Two electrons in a triple well, in one dimension

Two electrons (ħ = m = 1) move in the continuum on the whole line, in the potential v(x) = −4 exp(−(x + 3)²/0.5625) − 4 exp(−x²/0.5625) − 3.5 exp(−(x − 3)²/0.5625). They have the softened Coulomb repulsion w(r) = 1/√(r² + 0.25). E is the lowest singlet, and E′ the lowest triplet.

Bounds, including those on v and orbital energies, are rounded outwards (lower ones down, upper ones up). Gaps come from the printed numbers.

Cutting the line at ±7 with Neumann conditions can only lower E, and v ≥ −0.001 outside. With one or two electrons out there, their repulsion dropped and the rest bounded as below, the energy is at least −2.470 − 0.001 = −2.471 or −2 × 0.001 = −0.002. So a lower bound for |x| < 7 holds on the whole line, up to −2.471.

Inside the cuts, orbitals 1 to 4 have energies of at least −2.4698, −2.4305, −2.0695, −0.3661. Dropping w gives E ≥ −2 × 2.4698 = −4.9396.

A preliminary trial state gives E ≤ −4.55. Bazley's inequality w ≥ P[P(w + c)⁻¹P]⁻¹P − c holds for any projection P and shift c > 0. If P keeps the orbital products with energy under the cutoff −4.55 + c, all others stay at or above −4.55, and a finite matrix gives the bound. For the orbitals (1,1) alone, ⟨w⟩ ≈ 0.900 would become 1/1.672 − 0.05 ≈ 0.548 at c = 0.05. The cutoff −4.5 keeps (1,1), (1,2), (1,3) and (2,2), where 1/(w + 0.05) ≈ [[1.672, 0.053, 0.108, −0.946], [0.053, 0.743, −0.084, −0.062], [0.108, −0.084, 3.563, −0.018], [−0.946, −0.062, −0.018, 1.697]]. From unrounded entries and orbital energies, H becomes [[−4.114, −0.024, −0.025, 0.487], [−0.024, −3.596, 0.033, 0.037], [−0.025, 0.033, −4.307, −0.009], [0.487, 0.037, −0.009, −4.049]], which gives −4.572. The final trial state's main configurations in the first eight orbitals have these uncertified weights.
orbitals | energy | in that matrix's lowest state | in the final trial state
(1,1) | −2 × 2.4698 = −4.9396 | 0.5318 | 0.5339
(2,2) | −2 × 2.4305 = −4.8610 | 0.4649 | 0.4600
(1,3) | −2.4698 − 2.0695 = −4.5393 | 0.0014 | 0.0020
(1,2) | −2.4698 − 2.4305 = −4.9003 | 0.0018 | 0.0018
(2,3) | −2.4305 − 2.0695 = −4.5000 | left out | 0.0010
(1,4) | −2.4698 − 0.3661 = −2.8359 | left out | 0.0010
all others | – | 0.0001 | 0.0003

Rayleigh–Ritz with walls at ±7 gives upper bounds, and gaps are relative to w's effect, 0.380.
c | cutoff | Neumann states | lower | upper | gap | time
0.05 | −4.5 | 4 | −4.572 | −4.556 | 4.2% | 70 ms
2 | −2.55 | 10 | −4.55994 | −4.55914 | 0.21% | 80 ms
5 | 0.45 | 48 | −4.559749 | −4.559730 | 0.0050% | 0.096 s
So −4.559749 ≤ E ≤ −4.559730. Removing one electron leaves one electron in [−2.46972, −2.46971], costing 2.090010 to 2.090039.

The same method encloses the other state.
state | bound without w (inside the cuts) | main orbitals and weight | lower | upper | minus E
lowest triplet | −4.9003 | (1,2), over 99% | −4.5585267 | −4.5585230 | [0.0012033, 0.0012260]

Other repulsions give:
w | E | E′ − E
0.1/√(r² + 0.25) | [−4.87827, −4.87825] | [0.01263, 0.01266]
0.25/√(r² + 0.25) | [−4.81957, −4.81956] | [0.00555, 0.00557]
0.5/√(r² + 0.25) | [−4.73113, −4.73111] | [0.00274, 0.00277]
1.5/√(r² + 0.25) | [−4.39187, −4.39186] | [0.00065, 0.00068]